Casimir inequalities for a spin-(3/2, ½) Heisenberg strip with two sites, one triangle and two squares per cell

Each cell n ∈ ℤ has spins aₙ and bₙ of lengths 3/2 and ½ (ħ = 1), and

H = Σₙ [aₙ·aₙ₊₁ + aₙ·bₙ₊₁ + bₙ·aₙ₊₂ + aₙ·aₙ₊₂].

Bound the ground-state energy per cell, e, in exact rationals by adding angular momenta.

Bounds and percentage ranges are rounded outwards (lower ends down, upper ends up), but a fraction's decimal after ≈ is rounded to the nearest. The gap and percentages come from the printed bounds.

Averaged over n, let x = ⟨aₙ·aₙ₊₁⟩, y = ⟨aₙ·bₙ₊₁ + bₙ·aₙ₊₂⟩/2 and z = ⟨aₙ·aₙ₊₂⟩, so that e = x + 2y + z. A block here is two groups of spins, with one coupling inside each and one between them. The pairs in a group of total length A add up to [A(A + 1) − Σs(s + 1)]/2, and groups of lengths A ≥ B have a scalar product in [−B(A + 1), AB]. A block's lowest level, averaged over its images under the lattice's symmetries, is a linear inequality on the means, and a linear program combines these.

Single bonds give x ≥ −15/4, y ≥ −5/4 and z ≥ −15/4, so e ≥ −15/4 − 5/2 − 15/4 = −10.

Blocks of three spins:
- (a₁ + a₂ + a₃)² ≥ 3/4 (spin ½ or more) puts its three pairs' sum at or above (3/4 − 3×15/4)/2, so 2x + z ≥ −21/4 (the last optimum had −45/4).
- With a₁ + a₃ of length 0, 1, 2 or 3, 2 a₂·(a₁ + a₃) + 5 a₁·a₃ is at least 0 − 75/4 = −75/4, −5 − 55/4 = −75/4, −9 − 15/4 = −51/4 or −12 + 45/4 = −3/4, so 4x + 5z ≥ −75/4 (was −135/4).
- b₂·(a₁ + a₄) ≥ −½×(3 + 1), so y ≥ −1 (was −5/4).
Then e = (1/6)(2x + z) + (1/6)(4x + 5z) + 2y ≥ −7/8 − 25/8 − 2 = −6. An optimal point is x = −5/4, y = −1, z = −11/4.

Blocks of four spins:
- With a₂ + a₃ of length 0, 1, 2 or 3, (a₁ + a₄)·(a₂ + a₃) + 2 a₂·a₃ is at least 0 − 15/2 = −15/2, −4 − 11/2 = −19/2, −8 − 3/2 = −19/2 or −12 + 9/2 = −15/2, so 2x + z ≥ −19/4 (was −21/4).
- a₃·(a₁ + b₁ + a₅) ≥ −3/2×(7/2 + 1), so y + 2z ≥ −27/4.
Then e = (1/2)(2x + z) + (7/4)y + (1/4)(y + 2z) ≥ −19/8 − 7/4 − 27/16 = −93/16 = −5.8125. An optimal point is x = −15/16, y = −1, z = −23/8.

Blocks of five spins:
- a₃·(a₁ + b₁ + b₄ + a₅) ≥ −3/2×(4 + 1), so y + z ≥ −15/4 (was −31/8).
Then e = (1/2)(2x + z) + (3/2)y + (1/2)(y + z) ≥ −19/8 − 3/2 − 15/8 = −23/4 = −5.75. An optimal point is x = −1, y = −1, z = −11/4. Such blocks of six gain nothing in x, y and z alone.

Bring in the uncoupled p = ⟨aₙ·aₙ₊₃⟩ and q = ⟨aₙ·aₙ₊₄⟩, which must cancel in the end:
- With a₁ + a₂ + a₄ + a₅ of length 0, 1, 2, 3, 4, 5 or 6, 8 a₃·(a₁ + a₂ + a₄ + a₅) + 3 (a₁·a₂ + a₁·a₄ + a₁·a₅ + a₂·a₄ + a₂·a₅ + a₄·a₅) is at least −45/2, −79/2, −99/2, −105/2, −105/2, −99/2 or −87/2, so 22x + 19z + 6p + 3q ≥ −105/2.
- With a₁ + a₂ of length 0, 1, 2 or 3, −4 a₅·(a₁ + a₂) + 3 a₁·a₂ is at least 0 − 45/4 = −45/4, −6 − 33/4 = −57/4, −12 − 9/4 = −57/4 or −18 + 27/4 = −45/4, so 3x − 4p − 4q ≥ −57/4.
- With a₁ + a₅ of length 0, 1, 2 or 3, 2 a₃·(a₁ + a₅) + a₁·a₅ is at least 0 − 15/4 = −15/4, −5 − 11/4 = −31/4, −9 − 3/4 = −39/4 or −12 + 9/4 = −39/4, so 4z + q ≥ −39/4.
- a₁·a₄ ≤ 3/2×3/2, so p ≤ 9/4.
Then e = (13/331)(22x + 19z + 6p + 3q) + (15/331)(3x − 4p − 4q) + 2y + (21/331)(4z + q) − (18/331)p ≥ −1365/662 − 855/1324 − 2 − 819/1324 − 81/662 = −3607/662 ≈ −5.4486. An optimal point is x = −1113/1324, y = −1, z = −3453/1324, p = 9/4, q = 903/1324.

Bring in the uncoupled r = ⟨aₙ·bₙ + bₙ·aₙ₊₁⟩/2 and t = ⟨aₙ·bₙ₊₂ + bₙ·aₙ₊₃⟩/2, which must cancel in the end:
- With a₁ + a₂ + b₂ + a₄ + a₅ of length ½, 3/2, 5/2, 7/2, 9/2, 11/2 or 13/2, 7 a₃·(a₁ + a₂ + b₂ + a₄ + a₅) + 3 (a₁·a₂ + a₁·b₂ + a₁·a₄ + a₁·a₅ + a₂·b₂ + a₂·a₄ + a₂·a₅ + b₂·a₄ + b₂·a₅ + a₄·a₅) is at least −125/4, −177/4, −189/4, −189/4, −177/4, −153/4 or −117/4, so 20x + 6y + 17z + 6p + 3q + 10r + 3t ≥ −189/4.
- With a₁ + b₁ + a₃ of length ½, 3/2, 5/2 or 7/2, −a₄·(a₁ + b₁ + a₃) + a₁·b₁ + a₁·a₃ + b₁·a₃ is at least −3/4 − 15/4 = −9/2, −9/4 − 9/4 = −9/2, −15/4 + 1/4 = −7/2 or −21/4 + 15/4 = −3/2, so −x + y + z − p + r − t ≥ −9/2.
- With a₁ + a₂ + b₂ of length ½, 3/2, 5/2 or 7/2, −5 a₅·(a₁ + a₂ + b₂) + 3 (a₁·a₂ + a₁·b₂ + a₂·b₂) is at least −15/4 − 45/4 = −15, −45/4 − 27/4 = −18, −75/4 + 3/4 = −18 or −105/4 + 45/4 = −15, so 3x + 3y − 5p − 5q + 3r − 5t ≥ −18.
- With a₁ + a₄ of length 0, 1, 2 or 3, 6 b₂·(a₁ + a₄) + a₁·a₄ is at least 0 − 15/4 = −15/4, −6 − 11/4 = −35/4, −9 − 3/4 = −39/4 or −12 + 9/4 = −39/4, so 12y + p ≥ −39/4.
- With b₁ + a₄ of length 1 or 2, −4 a₁·(b₁ + a₄) + 3 b₁·a₄ is at least −6 − 15/4 = −39/4 or −12 + 9/4 = −39/4, so −4p − 4r + 3t ≥ −39/4.
Then e = (155/16116)(20x + 6y + 17z + 6p + 3q + 10r + 3t) + (29/2686)(−x + y + z − p + r − t) + (48/1343)(3x + 3y − 5p − 5q + 3r − 5t) + (521/16116)(22x + 19z + 6p + 3q) + (1225/8058)(12y + p) + (71/1343)(4z + q) + (863/16116)(−4p − 4r + 3t) ≥ −9765/21488 − 261/5372 − 864/1343 − 18235/10744 − 15925/10744 − 2769/5372 − 11219/21488 = −7203/1343 ≈ −5.3634.

All two-group blocks of up to six among nine consecutive spins (ordered a₁, b₁, a₂, …), with 12 unknowns, give e ≥ −5.2160 from 12 inequalities, a separate certificate that is not printed. The uncoupled p, q, r and t were picked with hindsight, by trying subsets of the means in this program's certificate.

From above, take products of blocks in which two groups at full length are coupled to their least total spin. The projection theorem gives the moments, and a bond between blocks has their product. Periods of 1, 2, 3 and 4 cells were searched.
- Single spins, repeated every three cells: point a₁, b₁, b₃ up and a₂, b₂, a₃ down. Then x = (−2×9/4 + 9/4)/3 = −3/4, y = −3/4 and z = (−2×9/4 + 9/4)/3 = −3/4, so e ≤ −3.
- Pairs, repeated every four cells: couple a₄ with b₂ to total spin 1, pointing down, so that ⟨b₂·a₄⟩ = −5/4, ⟨aᶻ₄⟩ = −5/4 and ⟨bᶻ₂⟩ = 1/4; likewise a₆ with b₄, pointing up; point a₁, b₁ up and a₃, b₃ down. Then x = (2×15/8 − 2×15/8)/4 = 0, y = (2×3/8 − 2×5/8 − 2×3/4 − 2×5/4)/8 = −9/16 and z = (−2×9/4 − 2×25/16)/4 = −61/32, so e ≤ −97/32 ≈ −3.0313.
- Up to four spins, repeated every four cells: couple a₁ + a₄ + b₄ (spin 7/2) with a₃ to total spin 2, pointing up, so that, for example, ⟨a₁·a₃⟩ = −81/28, ⟨a₃·b₄⟩ = −27/28, ⟨aᶻ₁⟩ = 9/7, ⟨bᶻ₄⟩ = 3/7 and ⟨aᶻ₃⟩ = −1; point b₃ up and b₁, a₂, b₂ down. Then x = (−27/14 + 3/2 − 81/28 + 81/49)/4 = −327/784, y = (−4×9/14 − 3/4 − 27/28 + 1/2 + 9/14)/8 = −11/28 and z = (−81/28 − 2×27/14 − 9/7)/4 = −225/112, so e ≤ −1259/392 ≈ −3.2117.

Numerically, locally translation-invariant density matrices on 8 spins certify e ≥ −5.132 (2 s for the best cluster tried), and a matrix-product state of bond dimension 32 certifies e ≤ −4.622 (1 s). The gap between the rational bounds −5.2160 (from all two-group blocks) and −1259/392 is 2.00, about 43% of |e| ≈ 4.622. By the numerical bounds, the rational lower bound's own error is 4 to 30% of that gap.

The matrix-product state has x = −0.878, y = −0.879, z = −1.986, p = 1.658, q = 0.444, r = 0.424 and t = 0.041 (uncertified). Its excess over −7203/1343, which includes its own error, is the sum of each inequality's slack times its multiplier:

inequality | slack | multiplier | product
20x + 6y + 17z + 6p + 3q + 10r + 3t ≥ −189/4 | 6.297 | 155/16116 | 0.061
−x + y + z − p + r − t ≥ −9/2 | 1.238 | 29/2686 | 0.013
3x + 3y − 5p − 5q + 3r − 5t ≥ −18 | 3.286 | 48/1343 | 0.117
22x + 19z + 6p + 3q ≥ −105/2 | 6.730 | 521/16116 | 0.218
12y + p ≥ −39/4 | 0.860 | 1225/8058 | 0.131
4z + q ≥ −39/4 | 2.250 | 71/1343 | 0.119
−4p − 4r + 3t ≥ −39/4 | 1.545 | 863/16116 | 0.083

These products, from the rounded means, add up to 0.742.

With coupling J on the z bonds, e = x + 2y + Jz. Keep to coupled pairs. Other blocks then matter too:
- a₃·(b₁ + a₂ + a₄ + b₄) ≥ −3/2×(4 + 1), so x + y ≥ −15/4.
- With a₁ + a₃ of length 0, 1, 2 or 3, 2 a₂·(a₁ + a₃) + a₁·a₃ is at least 0 − 15/4 = −15/4, −5 − 11/4 = −31/4, −9 − 3/4 = −39/4 or −12 + 9/4 = −39/4, so 4x + z ≥ −39/4.

J | optimal x, y, z | e ≥
0 to 1/4 | −11/4, −1, 5/4 | −19/4 + (5/4)J
1/4 to 1/2 | −5/2, −1, 1/4 | −9/2 + (1/4)J
1/2 to 5/2 | −1, −1, −11/4 | −3 − (11/4)J
5/2 to 4 | −7/8, −3/4, −3 | −19/8 − 3J